Magnetization steps of spins 1/2 on a 10-site fragment of the simple cubic lattice

All 10 sites have spin s = 1/2. H = Σ J Sᵢ·Sⱼ over 12 bonds:
J = 1 on 1–2, 1–5, 2–6, 3–5, 3–9, 4–5, 4–7, 5–6, 5–8, 5–10, 7–8, 9–10
Bound the lowest energy E(S) of each total spin. With M the total Sᶻ, which M are provably the ground state's in H − hM?

Bounds on E(S) are rounded outwards (lower ones down, upper ones up), and the largest ε is rounded up. Gaps, steps and percentages come from the printed numbers.

The polarized state has E(5) = 12×0.25 = 3. A magnon Σ uᵢS⁻ᵢ lowers this by ε if εuᵢ = Σⱼ J sⱼ(uᵢ − uⱼ). Here Σⱼ J sⱼ is 1 on {1,2,3,4,6…10} and 3 on {5}, which leads to ε(ε − 1)³(ε² − 2ε + 1/2)²(ε² − 5ε + 5) = 0. The largest ε is the top root of ε² − 5ε + 5, just under 3.6181. Magnons are bosons whose hard cores and SᶻSᶻ repulsion (J > 0) only raise the energy, so E(5 − k) ≥ 3 − 3.6181k, and ε is the saturation field.

For S = 2, split H − (9/7)M into solvable pieces, whose minima add up to a lower bound. S(A) sums the spins on the sites A, and a ⊗ b → c gives the sizes of two spins and of their sum. M′ is a piece's own M:
  (4/7) S₂·S(1,6) − (6/7)M′ is least at 1/2 ⊗ 1 → 1/2: (4/7)×(−1) − (6/7)×(1/2) = −1; likewise S₇·S(4,8) and S₉·S(3,10)
  (4/7) S₅·S(1,3,4,6,8,10) is least at 1/2 ⊗ 3 → 5/2: (4/7)×(−2) = −8/7
  (3/7) S(1,6)·S(2,5) − (3/7)M′ is least at 1 ⊗ 1 → 0: (3/7)×(−2) − (3/7)×0 = −6/7; likewise S(3,10)·S(5,9) and S(4,8)·S(5,7)
Bonds in several pieces get their full J: 4/7 + 3/7 = 1 on 1–2, 1–5 (and bonds equivalent by symmetry). The pieces' fields total 6/7 + 3/7 = 9/7 on 1, 2, 3, 4, 6…10; 3×3/7 = 9/7 on 5. The sum is −3×1 − 8/7 − 3×6/7 = −47/7, so at M = S, E(S) ≥ −47/7 + (9/7)S.

A moment bound minimizes ⟨H⟩ requiring only ⟨O†O⟩ ≥ 0 for spin polynomials O of a given degree (at degree 3, scalars and vectors on connected sites), and that S² acts as S(S+1) in the moments used. From degree 2 it also uses two facts about a sector's lowest state: ⟨[H, Sᵢ·Sⱼ×Sₖ]⟩ = 0, and ⟨[O, [H, O]]⟩ ≥ 0 for O = Σ c Sᵢ·Sⱼ. At S = 2 the sizes are 7 (<0.1 s), 49 (<0.1 s) and 66 (0.1 s) moments. Certified bounds on E(S), with the pieces retuned for each S:
S | multiplets | magnons ≥ | pieces ≥ | degree 1 ≥ | degree 2 ≥ | degree 3 ≥ | trial ≤
4 | 9 | −0.619 | −0.693 | −5.721 | −0.619 | −0.619 | −0.618
3 | 35 | −4.237 | −2.700 | −7.273 | −2.198 | −2.169 | −2.164
2 | 75 | −7.855 | −4.143 | −8.427 | −3.627 | −3.587 | −3.578
1 | 90 | −11.473 | −5.000 | −8.610 | −4.761 | −4.758 | −4.757
0 | 42 | −15.091 | −5.000 | −6.838 | −4.149 | −4.142 | −4.141

Relative to the spectrum's width, about 3 + 4.757 = 7.757, the worst gaps to the trial energies are 141% for magnons (at S = 0), 11% for pieces (at S = 0), 66% for degree 1 (at S = 3), 0.63% for degree 2 (at S = 2) and 0.12% for degree 3 (at S = 2).

M = S is lowest wherever its trial energy − hS is below the lower bound − hS′ of every other spin S′. That proves these steps below saturation:
  M = 1 between h = 0 and −3.587 + 4.757 = 1.17
  M = 2 between h = −3.578 + 4.758 = 1.18 and −2.169 + 3.578 = 1.409
  M = 3 between h = −2.164 + 3.587 = 1.423 and −0.619 + 2.164 = 1.545
  M = 4 between h = −0.618 + 2.169 = 1.551 and 3 + 0.618 = 3.618
The widest of these, at 4/5 of the full M, spans 57% of the saturation field. With the upper and lower bounds swapped, the same test shows that S = 0 is never lowest at any h ≥ 0. The graph is bipartite, so Lieb–Mattis gives S = 1 at h = 0 without any numerics.